Thermal magnetization of the spin-½ anisotropic XY ferromagnet in a field on the honeycomb lattice with two types of bond at T = 16

The infinite honeycomb lattice has sites A and B in each cell (x,y). With a bare letter meaning cell 0, the bonds of type 1 are the translates of A–B and A–B(−1,0); those of type 2 are the translates of A–B(0,−1). Each site has Pauli matrices X, Y, Z, and H is the sum of −2 XᵢXⱼ − YᵢYⱼ over bonds of type 1, −4 XᵢXⱼ − 2 YᵢYⱼ over bonds of type 2 and −2 Zᵢ over sites. Bound ⟨Z₁⟩, where spin 1 is on A, in any equilibrium state at temperature T = 16 that has all of H's symmetries.

Bounds are rounded outwards (lower ones down, upper ones up), unless marked "about". Gaps come from the printed numbers.

In equilibrium no local operator a can lower the free energy, which gives the energy–entropy balance ⟨a†[H,a]⟩/T ≥ ⟨a†a⟩ ln(⟨a†a⟩/⟨aa†⟩). The right side is convex, and so at least its tangent (1 + t)⟨a†a⟩ − c⟨aa†⟩ whenever c ≥ eᵗ.

Number the nearby sites 2 = B(0,−1), 3 = B, 4 = B(−1,0), 5 = A(0,−1), 6 = A(1,−1). Then [H, X₁] = 2iZ₁Y₃ + 2iZ₁Y₄ + 4iZ₁Y₂ − 4iY₁ and [H, Z₁] = 4iY₁X₃ − 2iX₁Y₃ + 4iY₁X₄ − 2iX₁Y₄ + 8iY₁X₂ − 4iX₁Y₂, and so on. Symmetry, with complex conjugation, reduces the averages needed below to m₁ = ⟨Z₁⟩, m₂ = ⟨Z₁Z₂⟩, m₃ = ⟨X₁X₂⟩, m₄ = ⟨Y₁Y₂⟩, m₅ = ⟨Y₁Y₃⟩, m₆ = ⟨Y₁Z₂Y₃⟩, m₇ = ⟨X₁X₃⟩, m₈ = ⟨X₁Z₂X₃⟩, m₉ = ⟨Z₁Y₂Y₃⟩ and m₁₀ = ⟨Z₁X₂X₃⟩. Each inequality is scaled to whole numbers.

For a lower bound:
a = X₁X₂ + iX₁Y₂ + iY₁X₂ − Y₁Y₂ has ⟨a†a⟩ = 4 − 8m₁ + 4m₂, ⟨aa†⟩ = 4 + 8m₁ + 4m₂ and ⟨a†[H,a]⟩ = −32 + 64m₁ − 32m₂ + 8m₃ − 8m₄ + 16m₅ − 16m₆ + 32m₇ − 32m₈, and with t = 1/2, c = 5/3 gives −8 + 176m₁ − 8m₂ + 3m₃ − 3m₄ + 6m₅ − 6m₆ + 12m₇ − 12m₈ ≥ 0.
a = X₂ + iY₂ + Z₁X₂ + iZ₁Y₂ has ⟨a†a⟩ = 4 − 4m₂, ⟨aa†⟩ = 4 + 8m₁ + 4m₂ and ⟨a†[H,a]⟩ = −16 + 16m₂ + 24m₃ + 24m₄ + 16m₅ + 32m₇, and with t = 1/2, c = 5/3 gives −2 + 80m₁ + 82m₂ + 9m₃ + 9m₄ + 6m₅ + 12m₇ ≥ 0.
The positive operator (1 − Z₂)(1 − Y₁Y₃) gives 1 − m₁ − m₅ + m₆ ≥ 0.
The positive operator (1 − Z₂)(1 − X₁X₃) gives 1 − m₁ − m₇ + m₈ ≥ 0.
Added with weights 9, 1, 52, 103, these make 81 + 1509m₁ + 10m₂ + 36m₃ − 18m₄ + 8m₅ − 2m₆ + 17m₇ − 5m₈ ≥ 0. As no m exceeds 1 in size, m₁ ≥ −59/503, about −0.117.

For an upper bound:
a = X₂ − iY₂ + X₁ − iY₁ has ⟨a†a⟩ = 4 + 4m₁ + 2m₃ + 2m₄, ⟨aa†⟩ = 4 − 4m₁ + 2m₃ + 2m₄ and ⟨a†[H,a]⟩ = 16 − 8m₁ − 24m₂ + 24m₃ + 16m₄ + 8m₅ + 16m₇ − 8m₉ − 16m₁₀, and with t = 1/2, c = 5/3 gives 10 − 79m₁ − 9m₂ + 11m₃ + 8m₄ + 3m₅ + 6m₇ − 3m₉ − 6m₁₀ ≥ 0.
a = X₂ − iY₂ − X₁ + iY₁ has ⟨a†a⟩ = 4 + 4m₁ − 2m₃ − 2m₄, ⟨aa†⟩ = 4 − 4m₁ − 2m₃ − 2m₄ and ⟨a†[H,a]⟩ = 16 + 40m₁ + 24m₂ + 8m₃ + 8m₅ + 16m₇ + 8m₉ + 16m₁₀, and with t = 1, c = 11/4 gives 8 − 33m₁ + 3m₂ − 2m₃ − 3m₄ + m₅ + 2m₇ + m₉ + 2m₁₀ ≥ 0.
Added with weights 1, 3, these make 34 − 178m₁ + 5m₃ − m₄ + 6m₅ + 12m₇ ≥ 0. As no m exceeds 1 in size, m₁ ≤ 29/89, about 0.326.

Imposing this for every a on k connected sites, at 12 equally spaced t up to ±0.6875, with stationarity and positive density matrices on k + 1 sites, is a semidefinite program. Gaps are relative to the last interval's midpoint, 0.118.
k | shapes of k sites | unknown averages | m₁ ≥ | m₁ ≤ | gap | time
1 | 1 | 7 | −0.141 | 0.308 | 381% | 0.1 s
2 | 2 | 25 | 0.067 | 0.168 | 86% | 0.3 s
3 | 2 | 183 | 0.089 | 0.146 | 48% | 4 s

At k = 3, the range is [−0.944, 0.944] without the balance inequalities, [0.087, 0.245] with only the negative t, [0.078, 0.146] with only the positive t, and [0.088, 0.147] with four t up to ±0.5625. Leaving out stationarity gives [0.087, 0.147]. At other temperatures, with the t spaced to suit, it is [0.029, 0.033] at T = 64, [0.055, 0.068] at T = 32, [0.091, 0.294] at T = 8 and [0.029, 0.450] at T = 4.